Effective mass along ∇x from the ground state's density, in a simple cubic lattice with space group P2₁3

In the infinite continuum, H = −∇² + (∇²√ρ)/√ρ has ground state √ρ, where

ρ = 1 − 0.4 C₁ + 0.08 C₂
C₁ = sin x sin y sin z
C₂ = cos(2x + y) − cos(2x − y) + cyclic

For small k along ∇x the lowest band is φ|k|². Bound φ = m/m*, which is also a mean-field condensate's superfluid fraction at this density. “+ cyclic” adds the two images, under x → y → z → x, of all the terms before it in its sum.

Bounds are rounded outwards (lower ones down, upper ones up). Percentages come from the printed numbers.

For periodic u, the state √ρ exp(iκ(x + u)) has energy κ²J, where J = ⟨ρ|∇(x + u)|²⟩ is a mean over the cell. The best u is exact to order κ², so φ = min J. Subdividing the cell proves 0.36 ≤ ρ ≤ 1.64, so φ ≥ 0.36. By Cauchy–Schwarz, any conserved current also gives a lower bound. A uniform one gives φ ≥ 1/⟨1/ρ⟩ ≥ 0.95, and straight streamlines (Leggett) the mean of each line's harmonic mean, φ ≥ 0.96. At fixed x, ρ averages to 1, so no u(x) improves on φ ≤ 1.

Any u has a residual r = ∇·ρ∇(x + u), and correcting it would lower J by exactly ⟨r (−∇·ρ∇)⁻¹ r⟩. Replacing ρ there by its extremes puts the minimum between J − R/0.36 and J − R/1.64, where R = ⟨r (−∇²)⁻¹ r⟩. These 25 waves are needed, with −∇²f = tf:

wave | t | mean square
f₁ = cos x sin y sin z | 3 | 1/8
f₂ = cos 2x sin y | 5 | 1/4
f₃ = cos x sin 2z | 5 | 1/4
f₄ = sin x sin z | 2 | 1/4
f₅ = sin 2x | 4 | 1/2
f₆ = sin 2x sin y cos z | 6 | 1/8
f₇ = cos 2x cos y sin z | 6 | 1/8
f₈ = sin x cos 2y sin z | 6 | 1/8
f₉ = cos x sin 2y cos z | 6 | 1/8
f₁₀ = cos x cos y cos 2z | 6 | 1/8
f₁₁ = sin x sin y sin 2z | 6 | 1/8
f₁₂ = sin 2x cos 2y | 8 | 1/4
f₁₃ = sin 2x cos 2z | 8 | 1/4
f₁₄ = sin 3x sin z | 10 | 1/4
f₁₅ = cos x cos 3y | 10 | 1/4
f₁₆ = sin 2x cos 2y cos 2z | 12 | 1/8
f₁₇ = sin 3x cos 2y sin z | 14 | 1/8
f₁₈ = sin 3x sin y sin 2z | 14 | 1/8
f₁₉ = cos 2x cos 3y sin z | 14 | 1/8
f₂₀ = sin 2x sin y cos 3z | 14 | 1/8
f₂₁ = cos x cos 3y cos 2z | 14 | 1/8
f₂₂ = cos x sin 2y cos 3z | 14 | 1/8
f₂₃ = sin 4x | 16 | 1/2
f₂₄ = sin 4x cos 2y | 20 | 1/4
f₂₅ = sin 2x cos 4z | 20 | 1/4

∇x·∇C₁ = f₁ and ∇x·∇C₂ = −4 f₂ − 2 f₃. So u = 0 has r = −0.4 f₁ − 0.32 f₂ − 0.16 f₃ and R = 0.4²×(1/8)/3 + 0.32²×(1/4)/5 + 0.16²×(1/4)/5 ≈ 0.01307, giving 0.963 ≤ φ ≤ 0.993. Next vary u in f₁, f₂ and f₃.

−∇·(C₁∇f₁) = (1/4) f₅ − (1/2) f₁₂ − (1/2) f₁₃ + (3/4) f₁₆
−∇·(C₂∇f₁) = −f₆ + f₈ + f₁₀ − 2 f₁₄ + 2 f₁₅ + 3 f₁₇ + 3 f₂₀ − 3 f₂₁
−∇·(C₁∇f₂) = −(1/2) f₄ + f₈ + (3/2) f₁₄ − 2 f₁₇
−∇·(C₂∇f₂) = −3 f₇ + 3 f₁₁ − 7 f₁₈ + 7 f₁₉ − 4 f₂₃ + 5 f₂₄
−∇·(C₁∇f₃) = f₆ − 2 f₂₀
−∇·(C₂∇f₃) = −f₅ − 3 f₉ − 3 f₁₁ − 7 f₁₈ + 7 f₂₂ + 5 f₂₅

With coefficients c₁, c₂ and c₃, J = 1 + 0.1 c₁ + 0.16 c₂ + 0.08 c₃ + 0.375 c₁² + 1.25 c₂² + 1.25 c₃². Near its minimum, u = −0.13 f₁ − 0.06 f₂ − 0.03 f₃ has J ≈ 0.986963 and
r = −0.01 f₁ − 0.02 f₂ − 0.01 f₃ + 0.012 f₄ − 0.0154 f₅ − 0.0224 f₆ − 0.0144 f₇ − 0.0136 f₈ − 0.0072 f₉ + 0.0104 f₁₀ + 0.0072 f₁₁ + 0.026 f₁₂ + 0.026 f₁₃ − 0.0568 f₁₄ + 0.0208 f₁₅ − 0.039 f₁₆ + 0.0792 f₁₇ − 0.0504 f₁₈ + 0.0336 f₁₉ + 0.0552 f₂₀ − 0.0312 f₂₁ + 0.0168 f₂₂ − 0.0192 f₂₃ + 0.024 f₂₄ + 0.012 f₂₅.
Then R ≈ 0.0003971 (its largest parts being 20% from f₁₄, 14% from f₁₇ and 7.5% from f₅), so 0.98585 ≤ φ ≤ 0.98673. The best u has the symmetry of ∇x·∇ρ, and all such waves up to a cutoff give:

symmetrized waves in u | J ≤ | φ ≥ | φ ≤ | width/(1 − φ) | time
14 with t ≤ 5 | 0.98689 | 0.98589 | 0.98667 | 5.8% | 1 ms
31 with t ≤ 9 | 0.98681 | 0.98600 | 0.98664 | 4.7% | 1 ms
76 with t ≤ 17 | 0.986509 | 0.986445 | 0.986495 | 0.37% | 2 ms
173 with t ≤ 29 | 0.9864848 | 0.9864786 | 0.9864835 | 0.036% | 4 ms
388 with t ≤ 51 | 0.98648226 | 0.98648193 | 0.98648219 | 0.0019% | 11 ms

So 1.01370304 ≤ m*/m ≤ 1.01370332. Second order in ρ − 1 gives 1 − 0.01307, which is provably too high, by about 3.3% of 1 − φ.

Changing the modulation gives:

ρ | second order | certified φ
1 − 0.2 C₁ + 0.04 C₂ | 0.9967 | [0.9967, 0.9968]
1 + 0.08 C₂ | 0.9936 | [0.9935, 0.9936]
1 − 0.4 C₁ | 0.9933 | [0.9932, 0.9933]